Freezing one spin at a time: a lower bound for the dianion of 2-phenylnaphthalene in the Hubbard model

The neutral parent is C₁₆H₁₂, with the SMILES c1ccc(-c2ccc3ccccc3c2)cc1. Its 16 carbons, numbered in that order, have one π orbital each, and the 18 bonds are 1–2–…–14, 15–16, 1–16, 4–15, 5–14 and 8–13. The Hamiltonian is H = −t Σ hᵢⱼ + U Σ nᵢ↑nᵢ↓, where hᵢⱼ = Σσ (c†ᵢσ cⱼσ + h.c.) hops along a bond. Here t = 1 and U = 3, so energies are in units of t.

We bound E₀, the lowest energy of this finite lattice model with 18 π electrons, from below using only 16×16 matrices.

Bounds are rounded outwards (lower ones down, upper ones up), unless marked “about”. Gaps and percentages come from the printed numbers.

The Hückel levels are ±2.382, ±2.104, ±1.657, ±1.334, ±1.181, ±1, ±0.811 and ±0.565, so 18 free electrons close a shell below a gap of 0.246. Minimizing the one-body part and the interaction separately gives about −14.94. From above, the best determinant found, which breaks spin symmetry with |n↑ − n↓| up to 0.54, gives −5.922 and a matrix-product state of bond dimension 200 gives E₀ ≤ −7.814, a correlation energy of 1.892.

Every multiplet has a state with nine electrons of each spin. Write H = H↑ + H↓, where H↑ has the up spins' one-body terms and half of the interaction. The down electrons don't move in H↑ (a Falicov–Kimball model), so its minimum is found by freezing them on nine atoms, raising those by 1.5, and filling the lowest nine levels. H↓ has the same minimum. There are 11,440 patterns, in 7,018 symmetry classes, and all were bounded in interval arithmetic in 1.0 s. These are the lowest eight and the highest two. A bond is cut if just one of its ends holds a frozen electron.

frozen on | equivalent patterns | bonds cut | moving electrons there | energy ≥
{1, 2, 4, 6, 8, 9, 11, 13, 16} | 1 | 13 | 3.41 | −4.4284
{2, 4, 6, 8, 9, 10, 11, 13, 16} | 1 | 13 | 3.40 | −4.4234
{2, 3, 4, 6, 8, 9, 11, 13, 16} | 2 | 13 | 3.42 | −4.4191
{2, 4, 5, 6, 8, 9, 11, 13, 16} | 1 | 14 | 3.40 | −4.4109
{2, 4, 6, 8, 9, 11, 12, 13, 16} | 1 | 13 | 3.40 | −4.4027
{2, 4, 5, 6, 8, 10, 11, 13, 16} | 1 | 14 | 3.45 | −4.3987
{2, 4, 6, 8, 10, 11, 12, 13, 16} | 1 | 13 | 3.40 | −4.3962
{2, 3, 4, 5, 6, 8, 11, 13, 16} | 2 | 12 | 3.47 | −4.3928
{2, 3, 5, 6, 7, 11, 12, 13, 14} | 2 | 6 | 4.07 | −3.5687
{6, 7, 8, 9, 10, 11, 12, 13, 14} | 1 | 2 | 4.14 | −3.5481

With {1, 2, 4, 6, 8, 9, 11, 13, 16} frozen, the filled levels are −1.780, −1.322, −1.035, −0.801, −0.500, −0.479, 0.067, 0.385 and 1.037, and the next is 2.000. Before rounding, the filled levels add up to the table's first energy, so E₀ ≥ 2×(−4.4284) = −8.8568. That closes 85% of the distance from −14.94 to the upper bound and leaves 55% of the correlation energy.

Nothing yet makes the frozen and the moving electrons share one density, as the two spins do at Sᶻ = 0 in any multiplet. Adding Σ wᵢ(nᵢ↑ − nᵢ↓) to H↑ and subtracting it from H↓ leaves H unchanged, and keeps the halves mirror images. A moving electron now pays wᵢ and a frozen one −wᵢ. The table gives mean densities per spin and atom for the pattern above, each rounded on its own, and tuned values of w, with w₁ = 0.

equivalent atoms | frozen | moving | trial state | w
1 | 1 | 0.53 | 0.57 | 0
2, 16 | 1 | 0.34 | 0.54 | −0.01
3, 15 | 0 | 0.78 | 0.55 | 0.01
4 | 1 | 0.32 | 0.58 | −0.03
5 | 0 | 0.78 | 0.59 | −0.01
6 | 1 | 0.28 | 0.54 | 0.02
7 | 0 | 0.82 | 0.56 | 0.01
8 | 1 | 0.50 | 0.55 | −0.03
9 | 1 | 0.43 | 0.57 | 0.03
10 | 0 | 0.78 | 0.58 | 0
11 | 1 | 0.30 | 0.54 | −0.02
12 | 0 | 0.79 | 0.59 | 0.02
13 | 1 | 0.35 | 0.55 | −0.03
14 | 0 | 0.87 | 0.61 | 0.05

lowest patterns now | bonds cut | filled levels' sum ≥ | Σw over the pattern | energy ≥
{1, 2, 3, 4, 6, 8, 11, 14, 15} | 12 | −4.3223 | 0 | −4.3223
{1, 2, 3, 5, 7, 10, 13, 14, 15} | 12 | −4.2909 | 0.03 | −4.3209
{1, 2, 3, 5, 8, 10, 12, 15, 16} | 12 | −4.3399 | −0.02 | −4.3199
{2, 3, 4, 6, 8, 11, 14, 15, 16} | 12 | −4.3293 | −0.01 | −4.3193
{1, 2, 3, 5, 7, 10, 13, 15, 16} | 12 | −4.3490 | −0.03 | −4.3190
{2, 3, 4, 6, 9, 11, 13, 15, 16} | 12 | −4.3489 | −0.03 | −4.3189

So E₀ ≥ 2×(−4.3223) = −8.6446, and the gap shrinks by 20%, to 44% of the correlation energy. For other U and electron numbers N the same steps give:

U | N | a lowest pattern at w = 0 | bonds cut | E₀ ≥ | with tuned w | E₀ ≤ (determinant)
−4 | 18 | {1, 3, 5, 7, 8, 10, 12, 14, 15} | 16 | −47.046 | −46.902 | −43.640
0.5 | 18 | {2, 3, 4, 6, 8, 11, 13, 15, 16} | 11 | −18.658 | −18.498 | −18.382
2 | 18 | {1, 2, 4, 6, 8, 9, 11, 13, 16} | 13 | −12.443 | −12.206 | −10.760
4 | 18 | {1, 2, 4, 6, 8, 9, 11, 13, 16} | 13 | −5.602 | −5.420 | −1.889
8 | 18 | {1, 4, 5, 6, 8, 10, 12, 13, 14} | 10 | 5.116 | 5.453 | 9.565
16 | 18 | {1, 4, 5, 6, 8, 10, 12, 13, 14} | 10 | 22.993 | 23.426 | 27.129
3 | 16 | {1, 3, 5, 7, 9, 11, 13, 15} | 18 | −13.547 | −13.547 | −10.580
3 | 20 | {1, 4, 5, 6, 8, 9, 10, 11, 12, 13} | 8 | −3.581 | −3.288 | −0.815